Effective mass along ∇x from the ground state's density, in a hexagonal lattice with space group P6̄m2

In the infinite continuum, H = −∇² + (∇²√ρ)/√ρ has ground state √ρ, where

ρ = 1 − 0.1 C₁ − 0.1 C₂
C₁ = sin x − sin y − sin(x − y)
C₂ = [sin x − sin y − sin(x − y)] cos z

The coordinates are the phases of the reciprocal basis vectors, in which ∇² = ∂x² + ∂x∂y + ∂y² + 0.25∂z². For small k along ∇x the lowest band is φ|k|². Bound φ = m/m*, which is also a mean-field condensate's superfluid fraction at this density.

Bounds are rounded outwards (lower ones down, upper ones up). Percentages come from the printed numbers.

For periodic u, the state √ρ exp(iκ(x + u)) has energy κ²J, where J = ⟨ρ|∇(x + u)|²⟩ is a mean over the cell. The best u is exact to order κ², so φ = min J. Subdividing the cell proves 0.48 ≤ ρ ≤ 1.52, so φ ≥ 0.48. By Cauchy–Schwarz, any conserved current also gives a lower bound. A uniform one gives φ ≥ 1/⟨1/ρ⟩ ≥ 0.97. At fixed x, ρ averages to 1 − 0.1 sin x, so the best u(x) gives the harmonic mean of that, φ ≤ 0.995.

Any u has a residual r = ∇·ρ∇(x + u), and correcting it would lower J by exactly ⟨r (−∇·ρ∇)⁻¹ r⟩. Replacing ρ there by its extremes puts the minimum between J − R/0.48 and J − R/1.52, where R = ⟨r (−∇²)⁻¹ r⟩. These 19 waves are needed, with −∇²f = tf:

wave | t | mean square
f₁ = cos x | 1 | 1/2
f₂ = cos y + cos(x − y) | 1 | 1
f₃ = cos x cos z | 1.25 | 1/4
f₄ = cos y cos z + cos(x − y) cos z | 1.25 | 1/2
f₅ = sin x | 1 | 1/2
f₆ = sin y + sin(x − y) | 1 | 1
f₇ = sin x cos z | 1.25 | 1/4
f₈ = sin y cos z + sin(x − y) cos z | 1.25 | 1/2
f₉ = sin x cos 2z | 2 | 1/4
f₁₀ = sin y cos 2z + sin(x − y) cos 2z | 2 | 1/2
f₁₁ = sin(2x − y) + sin(x + y) | 3 | 1
f₁₂ = sin(2x − y) cos z + sin(x + y) cos z | 3.25 | 1/2
f₁₃ = sin 2x | 4 | 1/2
f₁₄ = sin(2x − y) cos 2z + sin(x + y) cos 2z | 4 | 1/2
f₁₅ = sin 2y + sin(2x − 2y) | 4 | 1
f₁₆ = sin 2x cos z | 4.25 | 1/4
f₁₇ = sin 2y cos z + sin(2x − 2y) cos z | 4.25 | 1/2
f₁₈ = sin 2x cos 2z | 5 | 1/4
f₁₉ = sin 2y cos 2z + sin(2x − 2y) cos 2z | 5 | 1/2

∇x·∇C₁ = f₁ − 0.5 f₂ and ∇x·∇C₂ = f₃ − 0.5 f₄. So u = 0 has r = −0.1 f₁ + 0.05 f₂ − 0.1 f₃ + 0.05 f₄ and R = 0.1²×(1/2)/1 + 0.05²×1/1 + 0.1²×(1/4)/1.25 + 0.05²×(1/2)/1.25 ≈ 0.01050, giving 0.978 ≤ φ ≤ 0.994. Next vary u in f₁, f₂, f₃ and f₄.

−∇·(C₁∇f₁) = (1/4) f₆ − (3/4) f₁₁ + f₁₃
−∇·(C₂∇f₁) = (1/4) f₈ − (3/4) f₁₂ + f₁₆
−∇·(C₁∇f₂) = −(1/2) f₅ + (1/4) f₆ + (3/4) f₁₁ − f₁₅
−∇·(C₂∇f₂) = −(1/2) f₇ + (1/4) f₈ + (3/4) f₁₂ − f₁₇
−∇·(C₁∇f₃) = (3/8) f₈ − (7/8) f₁₂ + (9/8) f₁₆
−∇·(C₂∇f₃) = (1/8) f₆ + (1/4) f₁₀ − (3/8) f₁₁ + (1/2) f₁₃ − (1/2) f₁₄ + (5/8) f₁₈
−∇·(C₁∇f₄) = −(3/4) f₇ + (3/8) f₈ + (7/8) f₁₂ − (9/8) f₁₇
−∇·(C₂∇f₄) = −(1/4) f₅ + (1/8) f₆ − (1/2) f₉ + (1/4) f₁₀ + (3/8) f₁₁ + (1/2) f₁₄ − (1/2) f₁₅ − (5/8) f₁₉

With coefficients c₁, c₂, c₃ and c₄, J = 1 + 0.1 c₁ − 0.1 c₂ + 0.05 c₃ − 0.05 c₄ + 0.5 c₁² + c₂² + 0.3125 c₃² + 0.625 c₄². Near its minimum, u = −0.1 f₁ + 0.05 f₂ − 0.08 f₃ + 0.04 f₄ has J ≈ 0.989500 and
r = −0.0035 f₅ − 0.00175 f₆ − 0.0055 f₇ − 0.00275 f₈ − 0.002 f₉ − 0.001 f₁₀ + 0.01575 f₁₁ + 0.02175 f₁₂ − 0.014 f₁₃ + 0.006 f₁₄ − 0.007 f₁₅ − 0.019 f₁₆ − 0.0095 f₁₇ − 0.005 f₁₈ − 0.0025 f₁₉.
Then R ≈ 0.000249 (its largest parts being 33% from f₁₁, 29% from f₁₂ and 9.8% from f₁₃), so 0.98898 ≤ φ ≤ 0.98934. The best u has the symmetry of ∇x·∇ρ, and all such waves up to a cutoff give:

symmetrized waves in u | J ≤ | φ ≥ | φ ≤ | width/(1 − φ) | time
10 with t ≤ 1.25 | 0.98949 | 0.98899 | 0.98933 | 3.2% | 1 ms
25 with t ≤ 3.25 | 0.98933 | 0.98914 | 0.98927 | 1.2% | 1 ms
62 with t ≤ 7 | 0.9892357 | 0.9892255 | 0.9892325 | 0.065% | 1 ms
149 with t ≤ 13 | 0.98923031 | 0.98923007 | 0.98923024 | 0.0016% | 3 ms

So 1.01088701 ≤ m*/m ≤ 1.01088719. Second order in ρ − 1 gives 1 − 0.01050, which is provably too high, by about 2.5% of 1 − φ. Along ∇z, φ lies in [0.9984, 0.9985], so that direction is lighter.

Changing the modulation gives:

ρ | second order | certified φ
1 − 0.05 C₁ − 0.05 C₂ | 0.9974 | [0.9973, 0.9974]
1 − 0.1 C₂ | 0.9970 | [0.9969, 0.9970]
1 − 0.1 C₁ | 0.9925 | [0.9924, 0.9925]